A bulk donor with Rashba coupling, in a Zeeman field

In effective atomic units, H = ½p² + 0.2(σ_xp_y − σ_yp_x) − σ_z − 1/r, with Pauli matrices σ. Enclose E, the lowest level with J_z = L_z + σ_z/2 = −3/2 and even parity in z, in the 3D continuum.

Bounds are rounded outwards (lower ones down, upper ones up). Gaps and percentages come from the printed numbers.

Without the attraction, H₀ has the lowest band ½p² − √((0.2p_y)² + (0.2p_x)² + 1²). At its minimum the spin lies along the field, and the energy is E₀ = −1.

Absorbing the coupling into a matrix gauge field costs at most (0.04 + 0.04)/2, so the diamagnetic inequality gives E ≥ −0.5 − 0.04 − 1 = −1.54. Giving 0.48p² to the attraction puts its lowest level in this sector, n = 2, at −0.125/0.96. Then the band of H₀ − 0.48p² starts at −1. Together, E ≥ −1.13021. From above, the trial function r e^(−λr) with nℓ, m, spin = 2p, −1, ↓ has ⟨H⟩ = 0.5λ² − 0.5λ + 1, and λ = 0.5 gives E ≤ 0.875.

To prove E ≥ ε, show that H − ε has no negative eigenvalue. For a share t of the kinetic energy, write H − ε = [t(p² + λ²)/2 − 1/r] + W. The bracket is diagonal in the Sturmians, which are Coulomb functions with the common exponent λ and ⟨1/r⟩ = 1. Its entries are tλn − 1, with n = radial nodes + ℓ + 1, so only the first few are negative. If W ≥ 0, then W ≥ WP(PWP)⁻¹PW for any projector P (Aronszajn), and with P on a few Sturmians that leaves a finite matrix. For one function φ, with w = ⟨s, Wφ⟩ on each Sturmian s, the determinant changes sign, so that one negative eigenvalue is lifted, if ⟨φ, Wφ⟩ + Σw²/(tλn − 1) < 0. Sturmians left out of a table have w = 0.

Take t = 0.9, λ = 0.4 and ε = −1.073. Then the band of H₀ − 0.45p² starts at −1. That is at least ε + tλ²/2 = −1.001, so W ≥ 0. For the single Sturmian φ with nℓ, m, spin = 2p, −1, ↓,
  Wφ = [0.08/r + 0.993 + 0.2(σ_xp_y − σ_yp_x) − σ_z]φ.
The table has each operator's element between s and φ at λ = 1. By scaling, w is their sum with the weights 0.993/0.4 = 2.4825, 0.2 and −1/0.4 = −2.5, plus 0.08 for s = φ.
s (nℓ, m, spin) | overlap | σ_xp_y − σ_yp_x | σ_z | w | tλn − 1 | w²/(tλn − 1)
2p, −1, ↓ | 2 | 0 | −2 | 10.05 | −0.28 | −360.7
3p, −1, ↓ | −1 | 0 | 1 | −4.983 | 0.08 | 310.4
3d, −2, ↑ | 0 | −2 | 0 | −0.4000 | 0.08 | 2.000
The last column and ⟨φ, Wφ⟩ = 10.05 add up to −38 < 0. That lifts the bracket's only negative entry, so E ≥ −1.073.

Now P takes all Sturmians with n ≤ N. The upper bound is Rayleigh–Ritz's in the same shells, with its own λ, and both are checked in interval arithmetic.
N | functions | λ | t | lower | upper | gap/binding | seconds, given λ
2 | 1 | 0.4 | 0.9 | −1.08 | 0.9 | 34 | 0.008
3 | 3 | 0.35 | 0.953 | −1.05838 | −1.05744 | 0.016 | 0.01
4 | 6 | 0.35 | 0.942 | −1.05771 | −1.057575 | 0.0023 | 0.01
6 | 15 | 0.4 | 0.71 | −1.0575966 | −1.05759243 | 7.2e-5 | 0.009
8 | 28 | 0.5 | 0.46 | −1.057592815 | −1.057592700 | 2.0e-6 | 0.01
11 | 55 | 0.5 | 0.46 | −1.05759272795 | −1.05759272700 | 1.6e-8 | 0.01
The binding energy obeys 0.05759272700 ≤ E₀ − E ≤ 0.05759272795, and relative gaps use its lower end. The earlier lower bounds fall short of the best upper one by 838% (diamagnetic inequality), 126% (shared kinetic energy) and 27% (one-function projection).

Keeping only the lowest angular momenta, at N = 6 and the same λ, with t searched afresh:
max ℓ | its weight in ψ at N = 11 (uncertified) | lower | upper
1 | 0.00102 | −1.07 | 0.9
2 | 0.99885 | −1.0635 | −1.05745
3 | 6.8e-5 | −1.0575989 | −1.0575890
4 | 6.0e-5 | −1.0575972 | −1.05759241

The best Ritz function's moments (uncertified), with the first trial's in brackets, are ⟨1/r⟩ ≈ 0.115 (0.250), ⟨r⟩ ≈ 10.1 (5.00), ⟨σ_xp_y − σ_yp_x⟩ ≈ −0.0211 (0) and ⟨σ_z⟩ ≈ 0.998 (−1.00).

Other levels, bounded the same way:
sector | level | lower | upper | level − E ≥ | ≤
J_z = 1/2, even in z | 1 | −1.509149 | −1.509148 | −0.451557 | −0.451555
J_z = −1/2, even in z | 1 | −1.129838 | −1.129836 | −0.072246 | −0.072243
J_z = 3/2, even in z | 1 | −1.128828 | −1.128827 | −0.071236 | −0.071234

Varying the Zeeman field:
Zeeman field | E₀ | binding at least | at most
0 | −0.02 | 0.161821 | 0.161822
0.5 | −0.5 | 0.059924 | 0.059925
1 | −1 | 0.057592 | 0.057593
2 | −2 | 0.056540 | 0.056541
4 | −4 | 0.056039 | 0.056040